Five strictly correlated electrons in a dome-shaped dot

In the continuous plane, five electrons have a density ρ ∝ (1 − r²/4)³ for r < 2. Pairs at distance d repel with w = 1/d. V is the least mean repulsion of any plan, a joint distribution of the 5 positions with density ρ.

Bounds on V are rounded outwards (lower ones down, upper ones up), and percentages come from the printed numbers unless stated otherwise.

A first bound uses only ∫r²ρ = 5·0.8 = 4. As Σ_{i<j} d² = 5Σ|r_i|² − |Σr_i|², the mean d² of the 10 pairs is at most (1/2)·4 = 2, and since w is falling and convex in d², V is at least 10 times w at that d²: V ≥ 7.07.

Upper bounds. The mean number N(r) within r is 1, 2, … at r = 0.466, 0.692, 0.905, 1.15. Cut ρ into 2000 thin annuli of equal weight, deal them into 400 equally likely configurations, optimize each one's angles and rotate it at random. Placing electrons at N(r) = t, 1 + t, 2 + t, … for 0 < t < 1 gives V ≤ 8.3896, the zigzag t, 2 − t, 2 + t, 4 − t, 4 + t gives 8.3039, and annealing the deal gives 8.2859 (4 s).

Lower bounds. Suppose w ≥ g = u(r) + u(r′) + Σ_{l≤L} K_l(r, r′) cos lθ at all radii and mutual angles θ, where each kernel K_l is positive semidefinite. Summed over all pairs and self-pairs, its term is a sum of squared multipole moments, which average at least those of ρ (zero for l > 0). So V ≥ 4∫ρu + ½∬ρρK₀ − ½Σ∫ρK_l(r, r). A semidefinite program finds g in 16 radial splines, and interval arithmetic checks it everywhere, lowering it slightly where needed. Gaps to the best plan are relative to its repulsion:
L | unknowns | V ≥ | gap | time | g at r = r′ = 0.8
0 | 136 | 6.7081 | 19% | 5 s | 0.625
1 | 272 | 8.0488 | 2.9% | 7 s | 0.869 + 0.312 cos θ
2 | 408 | 8.2684 | 0.21% | 8 s | 0.984 + 0.461 cos θ + 0.101 cos 2θ
3 | 544 | 8.2759 | 0.12% | 8 s | 1.018 + 0.508 cos θ + 0.134 cos 2θ + 0.018 cos 3θ
4 | 680 | 8.2762 | 0.12% | 10 s | 1.019 + 0.511 cos θ + 0.136 cos 2θ + 0.018 cos 3θ
Terms of g under 0.0005 in size are left out.

So 8.2762 ≤ V ≤ 8.2859. What follows is uncertified. In the best plan, multipole fluctuations account for 5% of the unrounded gap (l = 0), 34% (l = 1), 2% (l = 2), 16% (l = 3) and 4% (l = 4). The rest is any other l, w − g on the plan's pairs, and discretization.

The bound's derivative approximates the Kantorovich potential v = δV/δρ; a trap −v would balance the repulsion. The last three columns are averages over the best plan, for an electron at r and for the count within r:
r | N(r) | ρ | v − v(1.5) | r² × outward force | distance to nearest neighbour | count's variance
0.2 | 0.20 | 1.5 | 2.61 | 0.04 | 0.89 | 0.16
0.35 | 0.58 | 1.4 | 2.41 | 0.20 | 0.88 | 0.24
0.48 | 1.06 | 1.3 | 2.15 | 0.55 | 0.86 | 0.05
0.6 | 1.57 | 1.2 | 1.87 | 0.90 | 0.87 | 0.28
0.7 | 2.04 | 1.1 | 1.62 | 1.21 | 0.88 | 0.45
0.8 | 2.51 | 0.94 | 1.38 | 1.54 | 0.92 | 0.39
0.9 | 2.98 | 0.81 | 1.14 | 1.87 | 0.95 | 0.07
1 | 3.42 | 0.67 | 0.910 | 2.19 | 0.97 | 0.28
1.1 | 3.82 | 0.54 | 0.698 | 2.49 | 1.0 | 0.36
1.3 | 4.44 | 0.31 | 0.319 | 2.97 | 1.1 | 0.25
1.5 | 4.82 | 0.13 | 0 | 3.30 | 1.2 | 0.15

How closely the rounded series for g follow w at r = r′ = 0.8 (rounded and not yet lowered, they can slightly exceed it):
θ | w | L = 1 | L = 2 | L = 4
15° | 4.788 | 1.170 | 1.517 | 1.643
30° | 2.415 | 1.139 | 1.434 | 1.530
45° | 1.633 | 1.090 | 1.310 | 1.368
60° | 1.250 | 1.025 | 1.164 | 1.189
75° | 1.027 | 0.950 | 1.016 | 1.021
90° | 0.884 | 0.869 | 0.883 | 0.883
105° | 0.788 | 0.788 | 0.777 | 0.782
120° | 0.722 | 0.713 | 0.703 | 0.714
150° | 0.647 | 0.599 | 0.635 | 0.644
180° | 0.625 | 0.557 | 0.624 | 0.626

Each program's dual is a relaxed pair distribution. In any plan 5 + 2⟨Σ_{i<j} cos lθ⟩ is a mean square, but these distributions need to keep it nonnegative only for l ≤ L:
l | L = 1 | L = 2 | L = 4 | plan
1 | 0.2 | 0.3 | 0.5 | 0.5
2 | −11 | 0.4 | 0.6 | 0.5
3 | 16 | −5 | 0.6 | 1.0
4 | 13 | 19 | 14 | 12
5 | −6 | 0.8 | 2.3 | 5
6 | 5 | 6 | 7 | 3

Some of the plan's configurations, as radii and angles from the outermost, with their repulsion before rounding:
1.1 at 0°, 1.0 at 97°, 0.84 at 271°, 0.78 at 184°, 0.14 at 32°: repulsion 8.43
1.2 at 0°, 1.1 at 107°, 0.73 at 277°, 0.70 at 190°, 0.25 at 50°: repulsion 8.38
1.5 at 0°, 0.96 at 104°, 0.82 at 272°, 0.56 at 186°, 0.32 at 18°: repulsion 8.19
1.7 at 0°, 0.96 at 110°, 0.80 at 276°, 0.50 at 190°, 0.39 at 23°: repulsion 8.05
1.5 at 0°, 1.1 at 126°, 0.67 at 289°, 0.50 at 198°, 0.44 at 50°: repulsion 8.18